Relaxation rate of a birth–death process with mate-limited reproduction

A count n = 0, 1, 2, … rises by one at rate b(n) = 4(n + 1) + 6n²/(n + 3) (stimulated and spontaneous emission + mate-limited reproduction) and falls by one at rate d(n) = 3n + n(n − 1) + 0.05n(n − 1)(n − 2) (decay + pairwise competition + three-body loss). Bound the generator's gap Δ, with no cut-off on n.

Bounds are rounded outwards (lower ones down, upper ones up), and the constant B in Hardy's inequality is rounded up. Percentages come from the printed bounds.

For any observable f, the differences f(n+1) − f(n) decay under a tridiagonal matrix whose row n is −d(n), a(n) = b(n) + d(n+1), −b(n+1). Constants drop out, so its lowest level is Δ. A positive trial vector with successive ratios v(n) gives Chen's Barta-type bound Δ ≥ inf κ(n), κ = a(n) − d(n)/v(n−1) − b(n+1)v(n).
With v = 1, κ = (3n⁴ + 58n³ + 155n² − 536n − 600)/[20(n + 3)(n + 4)], and runs −2.5, −2.3, −0.9, 83/70, 3.76, 6.75, …. Its least value is at n = 0, and gives no bound.

From π(n+1)/π(n) = b(n)/d(n+1), the equilibrium π runs 0.083, 0.110, 0.131, 0.143, 0.142, 0.126, 0.10, 0.071, 0.045, 0.026, 0.013, 0.0062, 0.0026, …, with median 4. Hardy's inequality gives Δ ≥ 1/(4B), where B is the largest product of a tail's probability and the resistance Σ1/(πb) between it and the median. From the unrounded π, the largest on each side are 0.0825 × 4.72 for n ≤ 0 and 0.265 × 0.394 for n ≥ 6. So Δ ≥ 1/(4 × 0.39) ≥ 0.641.

To force κ ≥ x, take p(n) = b(n+1)v(n) from the pivots p(n) = a(n) − x − b(n)d(n)/p(n−1):
n | b | d | a | p at x = 2.51, rounded down | at 2.52, up
0 | 4 | 0 | 7 | 4.49 | 4.48
1 | 9.5 | 3 | 17.5 | 8.6425 | 8.6184
2 | 16.8 | 8 | 32.1 | 14.038 | 13.986
3 | 25 | 15.3 | 50.2 | 20.442 | 20.332
4 | 236/7 | 25.2 | 502/7 | 27.642 | 27.408
5 | 42.75 | 38 | 96.75 | 35.47 | 34.959
6 | 52 | 54 | 125.5 | 43.824 | 42.658
7 | 61.4 | 73.5 | 158.2 | 52.712 | 49.888
8 | 780/11 | 96.8 | 10731/55 | 62.382 | 55.001
9 | 80.5 | 124.2 | 236.5 | 73.717 | 52.2
10 | 1172/13 | 156 | 7349/26 | 89.36 | 10.709
11 | 699/7 | 192.5 | 2337/7 | 116.23 | −1463.6
12 | 109.6 | 234 | 390.4 | – | –
As p(11) ≥ b(12), continue with v = 1. Then κ(12 + j) − 2.51 ≥ (15j⁴ + 1010j³ + 23924j² + 237099j + 828360)/[100(j + 15)(j + 16)] ≥ 0, so Δ ≥ 2.51. The pivot −1463.6 shows that a finite block has a level at or below 2.52, so Δ ≤ 2.52.

The same two tests, with x optimized:
pivots kept | tail v | Δ ≥ | Δ ≤ | width over the best upper bound | seconds
2 | 1 | none | 4.77 | – | 0.1
5 | 1 | 0.864 | 2.99 | 85% | 0.1
7 | 1 | 2.21 | 2.68 | 19% | 0.1
10 | 1 | 2.498 | 2.532 | 1.4% | 0.1
12 | 1 | 2.5108 | 2.5155 | 0.19% | 0.1
15 | 1 | 2.51225 | 2.51241 | 0.0064% | 0.1
17 | 1 | 2.51228 | 2.51230 | <0.001% | 0.1

So 2.51228 ≤ Δ ≤ 2.51230, a width of under 0.001% of the upper bound. Hardy reaches 26% of that bound. The test function n has ⟨b⟩/Var n ≈ 34.4/6.58, about 2.08 times that bound (uncertified).